Is there a complete gap above band 1 of a rectangular lattice with plane group pm?

An atom in the infinite continuum has H = −∇² + V with

V = 0.5 cos y + sin y + 0.4 cos x + 0.5 cos x cos y.

The coordinates are the phases bᵢ·r of the cell's reciprocal basis, so ∇² = ∂x² + 0.75∂y², with energies in units of ħ²b₁²/2m. Reciprocal vectors G = (h, j) have integer entries, and |G|² = h² + 0.75j². Bound Δ = min E₂(k) − max E₁(k), over the whole Brillouin zone of the primitive cell.

Bounds are rounded outwards (lower ones down, upper ones up), and squared distances are rounded up. Percentages and bounds on Δ come from the printed numbers, unless marked “before rounding” or “by slope”.

Term by term V ≥ −(0.5×1 + 1×1 + 0.4×1 + 0.5×1) = −2.4, and subdividing the cell proves V ≥ v = −1.41. Treated as separate oscillators (uncertified), the wells give Δ ≈ 0.89.

well at (in units of π) | per primitive cell | V | curvatures κ | quanta √(2κ) | lowest level
(1, 3/2) | 1 | −1.40 | 0.400, 0.750 | 0.894, 1.22 | −0.34

Symmetry and time reversal leave 1/4 of the zone, a quadrilateral with corners Γ = (0, 0), Y = (0, 1/2), X = (1/2, 0) and S = (1/2, 1/2), where |k|² ≤ 7/16. Plane waves up to a cutoff give upper bounds. On the rest H(k) ≥ d(G) = (|G| − |k|max)² − 1.41. If every d exceeds 0.4, subtracting Σ V|G⟩⟨G|V/(d − 0.4) over them (Schur) gives a lower matrix, whose levels below 0.4 are lower bounds at every k. Where a coarse search puts the edges, the two matrices give:

G² up to | waves | least d | E₁ at S | E₂ at X
3 | 11 | (√4 − 0.661)² − 1.41 ≈ 0.38 | ≤ −0.385, no lower bound | ≤ −0.157, no lower bound
6.75 | 23 | (√7 − 0.661)² − 1.41 ≈ 2.5 | [−0.4248, −0.4203] | [−0.1821, −0.1796]
13 | 51 | (√15.75 − 0.661)² − 1.41 ≈ 9.5 | [−0.422387, −0.422385] | [−0.180599, −0.180597]

With 51 waves, the symmetry points and corners show that Δ ≤ −0.18 + 0.423 = 0.243:

k | levels for V = 0 | E₁ | E₂
Γ | 0, 3/4 (×2) | [−0.577, −0.576] | [0.333, 0.334]
Y | 3/16 (×2) | [−0.566, −0.565] | [0.270, 0.271]
X | 1/4 (×2) | [−0.435, −0.434] | [−0.181, −0.180]
S | 7/16 (×4) | [−0.423, −0.422] | [−0.174, −0.173]

In between, use that H(k) − |k|² is affine in k. Cut the domain into six cells and freeze the lowest state of each centre. Its energy is at least E₁ and convex in k, so the corners prove E₁ ≤ −0.358:

corners | top Ritz value there
Γ, Y, (1/4, 1/4) | −0.531, −0.514, −0.513
Γ, X, (1/4, 1/4) | −0.556, −0.358, −0.500
(1/4, 1/4), Y, (1/4, 1/2) | −0.494, −0.555, −0.505
(1/4, 1/4), (1/4, 1/2), S | −0.491, −0.502, −0.366
(1/4, 1/4), X, (1/2, 1/4) | −0.476, −0.394, −0.402
(1/4, 1/4), (1/2, 1/4), S | −0.476, −0.402, −0.378

For E₂, cut the domain afresh, and in each cell add to the lower matrix a large multiple of the projector on the centre's lowest state. That has rank one, so the least eigenvalue μ is still at most E₂. For any point c, μ − |k − c|² is concave in k, so its least value at the corners bounds the whole cell. With rounded entries this gives E₂ ≥ −0.242:

corners | μ there | c | squared distance to c | least difference
Γ, Y, (1/4, 1/4) | 0.314, 0.236, 0.023 | (1/4, 1/4) | 0.110, 0.110, 0 | 0.023
Γ, (1/4, 0), (1/4, 1/4) | 0.331, 0.023, 0.025 | (0.25, 0.12) | 0.074, 0.011, 0.013 | 0.012
(1/4, 0), X, (1/4, 1/4) | 0.020, −0.230, 0.022 | X | 0.063, 0, 0.110 | −0.230
(1/4, 1/4), Y, S | 0.026, 0.264, −0.242 | S | 0.110, 0.250, 0 | −0.242
(1/4, 1/4), X, (1/2, 1/4) | −0.009, −0.202, −0.198 | (0.5, 0.11) | 0.078, 0.010, 0.015 | −0.213
(1/4, 1/4), (1/2, 1/4), S | −0.009, −0.198, −0.194 | (0.5, 0.36) | 0.072, 0.010, 0.015 | −0.209

Conversely, E₁ ≥ −0.422387 at S and E₂ ≤ −0.180597 at X, so Δ ≤ 0.241790. The slack is the distance to that, as a share of its size. Now bisect the worst cell repeatedly, each half keeping its parent's bound if that is better. Here the corner values and distances aren't rounded. For comparison, the last column uses only that √(E + 1.41) has slope at most 1 in k, with at least as many cells.

cells | max E₁ ≤ | min E₂ ≥ | Δ ≥ | slack | time | Δ ≥, by slope
2 + 2 | −0.287 | −0.274 | 0.013 | 95% | 18 ms | −1.127
6 + 6 | −0.358 | −0.242 | 0.116 | 52% | 72 ms | −0.561
24 + 24 | −0.415 | −0.190 | 0.225 | 6.9% | 0.3 s | −0.091
100 + 100 | −0.422380 | −0.180610 | 0.241770 | 0.0083% | 1.1 s | 0.127

So 0.241770 ≤ Δ ≤ 0.241790, and the gap is complete. Before rounding, the cutoff's uncertainty in the two levels behind the upper bound makes up 12% of this interval. Discarding the cells whose bounds rule them out puts the maximum within 0.018 of S and the minimum within 0.022 of X, up to symmetry, so the gap is indirect. The oscillator estimate is about 3.7 times the gap.

The same proof at other depths gives:

V scaled by | max E₁ | min E₂ | Δ
0.25 | [0.247, 0.248] | [0.237, 0.238] | [−0.011, −0.009]
0.5 | [0.037, 0.038] | [0.136, 0.137] | [0.098, 0.100]
0.75 | [−0.187, −0.186] | [−0.011, −0.010] | [0.175, 0.177]
1 | [−0.422387, −0.422380] | [−0.180610, −0.180597] | [0.241770, 0.241790]

The gap opens between 0.25 and 0.5 times this depth.